Consistent marginals for the spin-½ XYZ chain with a field along x

Each site n ∈ ℤ has a spin Sₙ of length ½ (ħ = 1), and

H = Σₙ [SˣₙSˣₙ₊₁ + 0.75 SʸₙSʸₙ₊₁ + 2 SᶻₙSᶻₙ₊₁ − 0.5 Sˣₙ].

Bound the ground-state energy per site, e, by requiring a cluster's density matrix to look translation invariant.

Gaps and percentages come from the printed, rounded numbers.

On S₁S₂S₃, sharing each term equally among its copies gives

K = (1/2) (Sˣ₁Sˣ₂ + Sˣ₂Sˣ₃) + (3/8) (Sʸ₁Sʸ₂ + Sʸ₂Sʸ₃) + Sᶻ₁Sᶻ₂ + Sᶻ₂Sᶻ₃ − (1/6) (Sˣ₁ + Sˣ₂ + Sˣ₃),

whose translates add up to H. The lowest of the 8 levels of K is −0.72562. So e ≥ −0.7257 (bounds are verified and rounded outwards). Averaged over translations, the true state has the same reduced density matrix (marginal) on S₁S₂ and S₂S₃, and minimizing ⟨K⟩ under that condition raises the bound to −0.6681. To see what matters, each row below requires one more operator to have the same mean on all its copies in the cluster. Each was picked for its gain and simplicity, from up to 13 tried at that step.

operator | copies' means in the previous optimal density matrix | e ≥ | part of the full gain so far
Sˣₙ | 0.29, −0.11, 0.29 | −0.6681 | 100%

The multipliers of these conditions add terms that cancel between translates. Rounded, they give the certificate

K′ = 0.5 Sˣ₁Sˣ₂ + 0.5 Sˣ₂Sˣ₃ + 0.375 Sʸ₁Sʸ₂ + 0.375 Sʸ₂Sʸ₃ + Sᶻ₁Sᶻ₂ + Sᶻ₂Sᶻ₃ − 0.07 Sˣ₁ − 0.36 Sˣ₂ − 0.07 Sˣ₃.

The lowest of the 8 levels of K′ is −0.66874. So e ≥ −0.6688. The last row's −0.6681 uses the multipliers before rounding, in a separate certificate.

On S₁…S₄, equal shares give −0.6894, and equal marginals on S₁S₂S₃ and S₂S₃S₄ give −0.6499.

operator | copies' means in the previous optimal density matrix | e ≥ | part of the full gain so far
SʸₙSʸₙ₊₁ | −0.20, −0.06, −0.20 | −0.6503 | 99%

Rounded, the multipliers of these conditions give

K″ = 0.3 Sˣ₁Sˣ₂ + 0.4 Sˣ₂Sˣ₃ + 0.3 Sˣ₃Sˣ₄ + 0.75 Sʸ₂Sʸ₃ + 0.7 Sᶻ₁Sᶻ₂ + 0.6 Sᶻ₂Sᶻ₃ + 0.7 Sᶻ₃Sᶻ₄ − 0.1 Sˣ₁ − 0.15 Sˣ₂ − 0.15 Sˣ₃ − 0.1 Sˣ₄.

The lowest of the 16 levels of K″ is −0.6509. So e ≥ −0.6509. The last row's −0.6503 uses the multipliers before rounding, and the full −0.6499 uses all the conditions, in separate certificates.

Matrix-product states of bond dimension χ give e ≤ −0.602 (χ = 2) and −0.605 (χ = 4 to 32). The best product state found has −0.5208, so the correlation energy is about 0.0842. The table's three lower bounds impose no condition, equal means for the terms of H, and equal marginals. The gap from the third to −0.605 is given relative to the correlation energy.

cluster | states | no condition | terms of H | marginals | gap | time
S₁S₂ | 4 | −0.9375 | −0.9375 | −0.9375 | 395% | 0.4 s
S₁S₂S₃ | 8 | −0.7257 | −0.6681 | −0.6681 | 75% | 0.02 s
S₁…S₄ | 16 | −0.6894 | −0.6499 | −0.6499 | 53% | 0.02 s
S₁…S₅ | 32 | −0.673 | −0.630 | −0.629 | 29% | 0.04 s
S₁…S₆ | 64 | −0.646 | −0.620 | −0.619 | 17% | 0.2 s
S₁…S₇ | 128 | −0.649 | −0.618 | −0.618 | 15% | 3 s

Hence −0.618 ≤ e ≤ −0.605. The lower bound comes from the marginals on S₁…S₇, by a separate certificate that is not printed. On S₁…S₇, operators outside H add nothing to the digits of −0.618.

uncertified mean | optimum on 3 spins | on 7 | trial state
SˣₙSˣₙ₊₁ | −0.121 | −0.103 | −0.092
SʸₙSʸₙ₊₁ | −0.133 | −0.108 | −0.095
SᶻₙSᶻₙ₊₁ | −0.203 | −0.200 | −0.207
Sˣₙ | 0.081 | 0.065 | 0.057

The optimum has entropy 0.80 bits on S₁S₂S₃ but 1.13 on S₁S₂, a drop that no translation-invariant state can have. On S₁…S₇ the drop is 0.99 bits.

With coefficient g on O = Sˣₙ, equal marginals within S₁…S₆ and freshly optimized trial states with χ ≤ 16 give:

g | e ≥ | e ≤ | product state | gap | ⟨O⟩ at the optimum | in the trial state
−0.25 | −0.613 | −0.594 | −0.505 | 21% | 0.007 | 0.028
−0.5 | −0.619 | −0.605 | −0.5208 | 17% | 0.048 | 0.057
−0.75 | −0.636 | −0.623 | −0.547 | 17% | 0.077 | 0.087
−1 | −0.661 | −0.648 | −0.583 | 20% | 0.126 | 0.118
−1.5 | −0.738 | −0.725 | −0.688 | 35% | 0.167 | 0.189